Weighted cluster bounds for the periodic Anderson model on the honeycomb lattice at n = 1

Spin-½ electrons move on an infinite two-dimensional lattice with sites A and B in each cell. Each site i also has a second orbital, labelled i′. Each cell's bonds, with the far end's cell offset in brackets, are A–B, B–A(1,0), B–A(0,1). Each site has three bonds.

  H = −Σ_bonds t T_ij + Σ_sites [U₂ d_i′ + ε′ n_i′ − v T_ii′],

with T_ij = Σ_σ (c†_iσ c_jσ + h.c.), n_i = n_i↑ + n_i↓ and d_i = n_i↑ n_i↓. Here t = 1, U₂ = 2, ε′ = −1 and v = 2. There is n = 1 electron per site, and e is the ground-state energy per site. How well do clusters of 2 to 4 sites, and stars, bound e from below?

Bounds are rounded outwards (lower ones down, upper ones up), and levels are rounded down unless marked “about”. Unless stated otherwise, gaps and percentages come from the printed numbers.

Single bonds. Sharing each site's terms equally among its bonds writes H as a sum of two-site operators h.
  3 per cell: h = −T_12 − (2/3)(T_11′ + T_22′) + (2/3)(d_1′ + d_2′) − (1/3)(n_1′ + n_2′). With N = 0 to 8 electrons the lowest levels are 0, −2/3 − (1/3)√5 ≥ −1.4121, −2.8049, −3.3566, −3.7056, −3.3566, −2.8049, −2/3 − (1/3)√5 ≥ −1.4121 and 0.
A bond holds N = 2 on average, and that level lies on the levels' lower convex hull, so e ≥ 3/2 × [−2.8049] ≥ −4.2074.

Stars. Give each site its own terms, with μ = −2.2, and half of each of its bonds. Its neighbours then enter through a single orbital 2, with hopping ½√(Σt²).
  Σt² = 3 × 1², so h = −√0.75 T_12 − 2 T_11′ + 2 d_1′ + 1.2 n_1′ + 2.2 n_1, with lowest levels 0, −0.7806, −1.4493, −1.0314, −0.3089, 3.9781 and 8.8 for N = 0 to 6.
So e ≥ [2 × (−1.4493) − 2.2 × 2]/2 = −3.6493.

Upper bounds come from trial states. Uncorrelated sites, filled at random so as to minimize just the on-site terms, have energy about −2.5616. A Hartree–Fock state with no appreciable local spins and about equal densities on all sites gives e ≤ −3.2548. Separate strips holding 13/15 of the bonds, in matrix-product states of bond dimension 50, give e ≤ −3.1539. A gap is the distance from a lower bound to −3.2548, relative to the energy −2.5616 + 3.2548 = 0.6932 gained over the uncorrelated sites.

Anderson's clusters. Averaging a ground state over the lattice's symmetries keeps its energy and gives equivalent terms equal means. All sites are equivalent. So if a cluster operator h has the same total coefficient, for each type of term, as one cell of H − μ Σ (n_i + n_i′), then 2e − 2μ = ⟨h⟩, which is at least the lowest level λ of h over all sectors of particle number and Sᶻ. Each bound has its own best μ, and a cluster's means refer to a mixture of the lowest states of h with the right density. The table gives the lower bound on e when each total is shared equally, and when the shares are optimized. Sites are named by position, so B10 is site B of cell (1,0).
row | sites | shape | bonds | largest sector | equal weights | optimized | gap | seconds
(a) | A00 B00 A01 | path | 2 | 400 | −3.7348 | −3.6740 | 60% | 0.3
(b) | A00 B00 A01 A10 | star | 3 | 4900 | −3.5465 | −3.4510 | 28% | 7

Number the sites as listed, from 1. Row (a) has bonds 12 23. In its certificate, at μ = −2.41, h is the sum over rows of the coefficient times the average of the operators.
operators | equal share | mean at equal shares (uncertified) | optimized coefficient, rounded
T_ii′, total −4:
  T_11′, T_33′ | 2/3 | 0.90 | −3.08
  T_22′ | 1/3 | 0.87 | −0.92
d_i′, total 4:
  d_1′, d_3′ | 2/3 | 0.01 | 2.02
  d_2′ | 1/3 | 0.01 | 1.98
n_i′, total 2.82:
  n_1′, n_3′ | 2/3 | 0.42 | 3
  n_2′ | 1/3 | 0.25 | −0.18
n_i, total 4.82:
  n_1, n_3 | 2/3 | 0.57 | 3.04
  n_2 | 1/3 | 0.76 | 1.78
The terms that leave no choice add −3(T_12 + T_23)/2.
With 0, 1, 2, … electrons the lowest levels are about 0.00, −1.29, −2.522, −2.531, −2.527, −2.40, −1.33, 0.86, 3.27, 6.66, 10.24, 14.75, 19.28. The proved minimum gives e ≥ [−2.5310 − 2.41 × 2]/2 = −3.6755. A separate certificate, not shown, has less rounded coefficients, and its own minimum over all particle numbers gives −3.6740. Equal weights let ⟨n_2⟩ exceed ⟨n_1⟩ by 0.19, and the optimum brings both to about 0.64.

Reweighting (a) gains 0.0608, or 13% of its gap at equal weights. By the unrounded bounds of separate runs, reweighting only n_i′ with n_i gives 83% of that gain, only T_ii′ gives under 1% and only d_i′ gives under 1%. Reweighting all but n_i′ with n_i gives under 1%, all but T_ii′ gives 89% and all but d_i′ gives 99%.

The gap 0.4192 of (a) splits among the terms of H by the difference of their uncertified means:
term | coefficient per site | mean in the bound | in the best trial state | part of the gap
T_ii′ | −2 | 0.91451 | 0.96039 | −0.092
T_ij | −1.5 | 1.00727 | 0.68096 | 0.489
d_i′ | 2 | 0.01187 | 0.03762 | 0.052
n_i′ | −1 | 0.35779 | 0.38789 | −0.030

Result: −3.4510 ≤ e ≤ −3.2548, a gap of 28%. The lower bound comes from row (b), by a separate certificate that is not shown.